A moment bootstrap for the depleted Kondo model on the Lieb lattice at n = 2/9

Spin-½ electrons move on an infinite two-dimensional lattice with sites A, B and C in each cell. Each site i of kind A also has a localized spin ½, labelled i′. Each cell's bonds, with the far end's cell offset in brackets, are A–B, A–C, B–A(1,0), C–A(0,1). Coordination numbers are 4 for A, and 2 for B and C.

  H = −Σ_bonds t T_ij + Σ_sites J_K S_i·S_i′,

with T_ij = Σ_σ (c†_iσ c_jσ + h.c.), n_i = n_i↑ + n_i↓ and S_i the spin at i. Here t = 1; J_K = 3 on A; J_K = 0 on B and C. There are n = 2/9 electrons per site, or 2/3 per cell, and e is the ground-state energy per site. Which families of operators raise the lower bound on e most?

Bounds on e are rounded outwards (lower ones down, upper ones up). Gaps and percentages come from the rounded bounds.

For any operators O_a, the matrix ⟨O_a† O_b⟩ is positive semidefinite. The expectation values (moments) of a ground state averaged over the symmetries of H obey this. So the least energy of all symmetric moments that do, and that have the given density, is a lower bound, which a sum of squares certifies. Sites are named by position, so B10 is site B of cell (1,0). The equations of motion
  [c↑(A11), H] = −[c↑(B01) + c↑(C10) + c↑(B11) + c↑(C11)] + 1.5(S(A11′)·σ c(A11))↑,
  [c↑(B00), H] = −[c↑(A00) + c↑(A10)]
suggest which O to try, with σ the Pauli matrices.

Positive density matrices on single bonds, kept throughout, give e ≥ −0.92644. At that optimum the amplitudes g = ⟨c†_i↑ c_j↑⟩ around the unprimed orbital of site A have Σg² = 4 × 0.110² ≈ 0.048, within Pauli's limit ⟨n↑⟩(1 − ⟨n↑⟩) = 0.228 × 0.772 ≈ 0.176. Operators are taken from windows: those of radius 0 to 3, counted in bonds, around the sites A00 B00 hold 2, 6, 12 and 24 sites. Taking as O every c_i and c†_i in the largest window gives −0.87260. That optimum has Σg² = 4 × 0.098² ≈ 0.038. The orbital is empty, spin up, spin down or doubly occupied with probabilities 0.533, 0.2335, 0.2335 and 0, for which Cauchy–Schwarz allows 0.2335(√0.533 + √0)² ≈ 0.124. Adding b_iσ = (2n_i,−σ − 1)c_iσ and S_i′ c_i gives −0.80969. With windows of radius 0, 1, 2 and 3 this bound is −0.92644, −0.85251, −0.81485 and −0.80969.

Upper bounds come from trial states. Uncorrelated sites, filled at random so as to minimize just the on-site terms, have energy −0.5. A Fermi sea among frozen local spins (hardly any net spin) gives e ≤ −0.59803. Separate strips holding 7/8 of the bonds, in matrix-product states of bond dimension 120, give e ≤ −0.76777. A gap is the distance from a lower bound to −0.76777, relative to the energy −0.5 + 0.76777 = 0.26777 gained over the uncorrelated sites.

Each round now tries every remaining family and keeps the best. One-site operators fill the window of radius 2, and the others that of radius 1, which has 5 bonds. Here a pair i, j is a bond; a triple i, j, k is any three connected sites; l is two bonds from i; ñ_i = n_i − 1. Adjoints and all spin components are included, and an index may be primed. The 3-site ρ is the density matrix of the sites A00 B00 C00, A00 B00 A10 and B00 A10 B10. A ground state also has ⟨[H, O]⟩ = 0, which is tried for number-conserving O of low degree whose equation needs no new moments. Trials above a size limit were skipped. Each entry is the rise of the rounded lower bound, in percent of the distance 0.04192 from −0.80969 to the upper bound, and 0 stands for anything under 0.05.
family | new moments at first | round 1 | round 2 | round 3 | round 4 | round 5 | round 6
{n_i, n_i², S_i S_i′, S_i, c†_i c_j} | 172 | 0 | 0 | 0 | 0 | 0 | 0
{c_i c_i, c_i c_j} | 38 | 0 | 0 | 0 | 0 | 0 | 0
ñ_i c_j | 120 | 2.3 | 0.3 | 0.3 | 0.4 | 0.4 | kept
S_i c_j | 233 | 12.1 | kept | kept | kept | kept | kept
c†_i c_j c_j | 120 | 0.7 | 0.7 | kept | kept | kept | kept
S_i S_j | 38 | 0 | 0 | 0 | 0 | 0 | 0
S_i b_j | 233 | 8.9 | 0.1 | 0 | 0 | 0 | 0.1
ñ_i b_j | 120 | 1.8 | 0.2 | 0.2 | 0.2 | 0.2 | 0
c†_i c_j c_k | 610 | 0.7 | 0.4 | 0.4 | 0.4 | not tried | not tried
c†_i c_l | 32 | 0 | 0 | 0 | 0 | 0 | 0
S_i c_l | 293 | 0.5 | 0.5 | 0.5 | 0.5 | kept | kept
3-site ρ | 452 | 0.8 | 0.3 | 0.3 | 0.3 | 0.2 | 0.2
⟨[H, O]⟩ = 0 | 0 | 0.8 | 0.5 | 0.9 | kept | kept | kept
Most of what S_i b_j offered in round 1 is also supplied by S_i c_j. Most of what ñ_i c_j offered in round 1 is also supplied by S_i c_j.

In the ladder each row adds to those above it. The last columns are some uncertified means at one optimum. Sums and limits use their unrounded values.
added | moments | largest matrix | seconds for this solve alone | lower bound | gap | S_i·S_i′ on A | T_ij | Σg² | its Cauchy–Schwarz limit
bonds only | 24 | 5 | <0.1 | −0.92644 | 59% | −0.342 | 0.438 | 0.048 | 0.124
c_i | 50 | 24 | <0.1 | −0.87260 | 39% | −0.350 | 0.392 | 0.038 | 0.124
{b_i, S_i′ c_i} | 151 | 56 | 0.1 | −0.80969 | 16% | −0.350 | 0.345 | 0.030 | 0.126
S_i c_j | 384 | 71 | 0.3 | −0.80460 | 14% | −0.355 | 0.337 | 0.028 | 0.126
c†_i c_j c_j | 530 | 81 | 0.5 | −0.80430 | 14% | −0.355 | 0.337 | 0.028 | 0.129
⟨[H, O]⟩ = 0 | 530 | 81 | 0.7 | −0.80393 | 14% | −0.355 | 0.337 | 0.028 | 0.132
S_i c_l | 885 | 97 | 1 | −0.80373 | 13% | −0.354 | 0.338 | 0.028 | 0.132
ñ_i c_j | 1072 | 107 | 2 | −0.80357 | 13% | −0.353 | 0.338 | 0.028 | 0.131
3-site ρ | 1402 | 107 | 4 | −0.80350 | 13% | −0.354 | 0.337 | 0.028 | 0.130

From the bound −0.80350 after round 6, leaving out {b_i, S_i′ c_i} costs 0.02934; c_i costs 0.01203; S_i c_j costs 0.00366; c†_i c_j c_j costs 0.00043; ⟨[H, O]⟩ = 0 costs 0.00038; S_i c_l costs 0.00017; ñ_i c_j costs 0.00015; 3-site ρ costs 0.00007.

The gap 0.03573 of the best bound splits among the terms of H by the difference of their uncertified means:
term | coefficient per site | mean in the bound | in the best trial state | part of the gap
S_i·S_i′ on A | 1 | −0.3536 | −0.3651 | −0.0115
T_ij | −4/3 | 0.3374 | 0.3020 | 0.0472

Result: −0.80350 ≤ e ≤ −0.76777, a gap of 13%. The best mean-field energy found, −0.59803, is too high by 0.16974 to 0.20547.